Bottom of the lowest band, from local energies, in a monoclinic lattice with space group Pm

A particle in the infinite continuum has H = −∇² + V, where

V = −0.8 C₁ + 1.5 C₂ − C₃ + 0.8 C₄
C₁ = cos x
C₂ = sin x
C₃ = cos z
C₄ = cos x cos y

The coordinates are the phases bᵢ·r of the cell's reciprocal basis, so ∇² = ∂x² + 0.5∂x∂z + 1.25∂y² + 1.5∂z², with energies in units of ħ²b₁²/2m. Reciprocal vectors G = (h, j, l) have integer entries, and |G|² = h² + 0.5hl + 1.25j² + 1.5l². Bound the least energy E₀, which is measured from V's mean.

Bounds are rounded outwards (lower ones down, upper ones up). Percentages come from the printed numbers.

Term by term V ≥ −(0.8×1 + 1.5×1 + 1×1 + 0.8×1) = −4.1, and subdividing the cell proves V ≥ v = −3.2. To improve on E₀ ≥ −3.2, write H = (∇ + ∇S)†·(∇ + ∇S) + ε, with S real and periodic. Here ε = V + ∇²S − |∇S|² is the local energy of exp(−S). The first term is nonnegative and annihilates exp(−S), so min ε ≤ E₀ ≤ max ε (Barta).

Build S from C₁, C₂, C₃ and C₄. Each symmetrized wave C below has −∇²C = tC, so its coefficient in ∇Cᵢ·∇Cⱼ is that in CᵢCⱼ times (tᵢ + tⱼ − t)/2.

wave | t | size at most
C₁ | 1 | 1
C₂ | 1 | 1
C₃ | 1.5 | 1
C₄ | 2.25 | 1
C₅ = cos y | 1.25 | 1
C₆ = cos(x − z) | 2 | 1
C₇ = sin(x − z) | 2 | 1
C₈ = cos(x + z) | 3 | 1
C₉ = sin(x + z) | 3 | 1
C₁₀ = cos(x − z) cos y | 3.25 | 1
C₁₁ = cos 2x | 4 | 1
C₁₂ = sin 2x | 4 | 1
C₁₃ = cos(x + z) cos y | 4.25 | 1
C₁₄ = cos 2y | 5 | 1
C₁₅ = cos 2x cos y | 5.25 | 1
C₁₆ = sin 2x cos y | 5.25 | 1
C₁₇ = cos 2z | 6 | 1
C₁₈ = cos 2x cos 2y | 9 | 1

C₁² = 1/2 + (1/2) C₁₁, so |∇C₁|² = 1/2 − (1/2) C₁₁
C₁C₂ = (1/2) C₁₂, so ∇C₁·∇C₂ = −(1/2) C₁₂
C₁C₃ = (1/2) C₆ + (1/2) C₈, so ∇C₁·∇C₃ = (1/8) C₆ − (1/8) C₈
C₁C₄ = (1/2) C₅ + (1/2) C₁₅, so ∇C₁·∇C₄ = (1/2) C₅ − (1/2) C₁₅
C₂² = 1/2 − (1/2) C₁₁, so |∇C₂|² = 1/2 + (1/2) C₁₁
C₂C₃ = (1/2) C₇ + (1/2) C₉, so ∇C₂·∇C₃ = (1/8) C₇ − (1/8) C₉
C₂C₄ = (1/2) C₁₆, so ∇C₂·∇C₄ = −(1/2) C₁₆
C₃² = 1/2 + (1/2) C₁₇, so |∇C₃|² = 3/4 − (3/4) C₁₇
C₃C₄ = (1/2) C₁₀ + (1/2) C₁₃, so ∇C₃·∇C₄ = (1/8) C₁₀ − (1/8) C₁₃
C₄² = 1/4 + (1/4) C₁₁ + (1/4) C₁₄ + (1/4) C₁₈, so |∇C₄|² = 9/16 + (1/16) C₁₁ − (1/16) C₁₄ − (9/16) C₁₈

For S = s₁C₁ + s₂C₂ + s₃C₃ + s₄C₄, ε has mean −0.5 s₁² − 0.5 s₂² − 0.75 s₃² − 0.5625 s₄², and its terms include C₁ times −0.8 − s₁, C₂ times 1.5 − s₂, C₃ times −1 − 1.5 s₃ and C₄ times 0.8 − 2.25 s₄.

The coefficients −0.8, 1.5, −2/3 and 16/45 would make ∇²S cancel V. Tuned for a term-by-term estimate, S = 0.22 C₂ − 0.41 C₃ + 0.35 C₄ gives
ε = −0.21918125 − 0.8 C₁ + 1.28 C₂ − 0.385 C₃ + 0.0125 C₄ + 0.02255 C₇ − 0.02255 C₉ + 0.035875 C₁₀ − 0.03185625 C₁₁ − 0.035875 C₁₃ + 0.00765625 C₁₄ + 0.077 C₁₆ + 0.126075 C₁₇ + 0.06890625 C₁₈.
The waves add up to at most 2.906 in size, so E₀ ≥ −3.13.

Tuned for the true minimum, S = −0.26 C₁ + 0.63 C₂ − 0.41 C₃ + 0.27 C₄ gives
ε = −0.39933125 − 0.54 C₁ + 0.87 C₂ − 0.385 C₃ + 0.1925 C₄ + 0.0702 C₅ − 0.02665 C₆ + 0.064575 C₇ + 0.02665 C₈ − 0.064575 C₉ + 0.027675 C₁₀ − 0.16920625 C₁₁ − 0.1638 C₁₂ − 0.027675 C₁₃ + 0.00455625 C₁₄ − 0.0702 C₁₅ + 0.1701 C₁₆ + 0.126075 C₁₇ + 0.04100625 C₁₈.
At (3π/2, π, 0), ε ≈ −1.54, and subdivision proves −1.64 ≤ ε ≤ 1.6 everywhere.

Since min ε is concave in S, it can be maximized numerically, and then proved by subdivision. The listed waves join S in order of their terms' sizes in the last ε above. The shortfall is measured from the upper end of −1.2025 ≤ E₀ ≤ −1.2024, which Ritz's method and a Schur complement give in 563 fully symmetric functions (the ground state is positive, so it has that symmetry).

waves in S | rounded coefficients of C₁, C₂, C₃, C₄ | E₀ ≥ | relative shortfall | time
C₁, C₂, C₃ and C₄ | −0.26, 0.62, −0.41, 0.27 | −1.636 | 36% | 71 ms
+ C₁₁, C₁₆ | −0.42, 0.77, −0.41, 0.27 | −1.584 | 32% | 0.1 s
+ C₅, C₁₂, C₁₇ | −0.46, 0.81, −0.52, 0.24 | −1.402 | 17% | 0.2 s
+ C₇, C₉, C₁₀, C₁₅, C₁₈ | −0.47, 0.83, −0.52, 0.26 | −1.341 | 12% | 0.3 s
+ C₆, C₈, C₁₃, C₁₄ | −0.45, 0.84, −0.52, 0.27 | −1.297 | 7.9% | 0.8 s
+ 18 more from the previous row's ε | −0.54, 0.92, −0.56, 0.28 | −1.241 | 3.2% | 1.0 s

Add one wave to C₁, C₂, C₃ and C₄ and optimize again, for six of the 14 others. C₅ with a rounded coefficient of 0.13 gives E₀ ≥ −1.534 (removing 24% of the shortfall), C₁₂ with −0.057 gives −1.570 (15%), C₁₆ with 0.044 gives −1.584 (12%) and C₁₇ with 0.027 gives −1.552 (19%). C₁₁ and C₁₅ each remove little or nothing.

Second-order perturbation theory gives −0.8²×(1/2)/1 − 1.5²×(1/2)/1 − 1²×(1/2)/1.5 − 0.8²×(1/4)/2.25 ≈ −1.849, which is provably too low, by about 54% of |E₀|.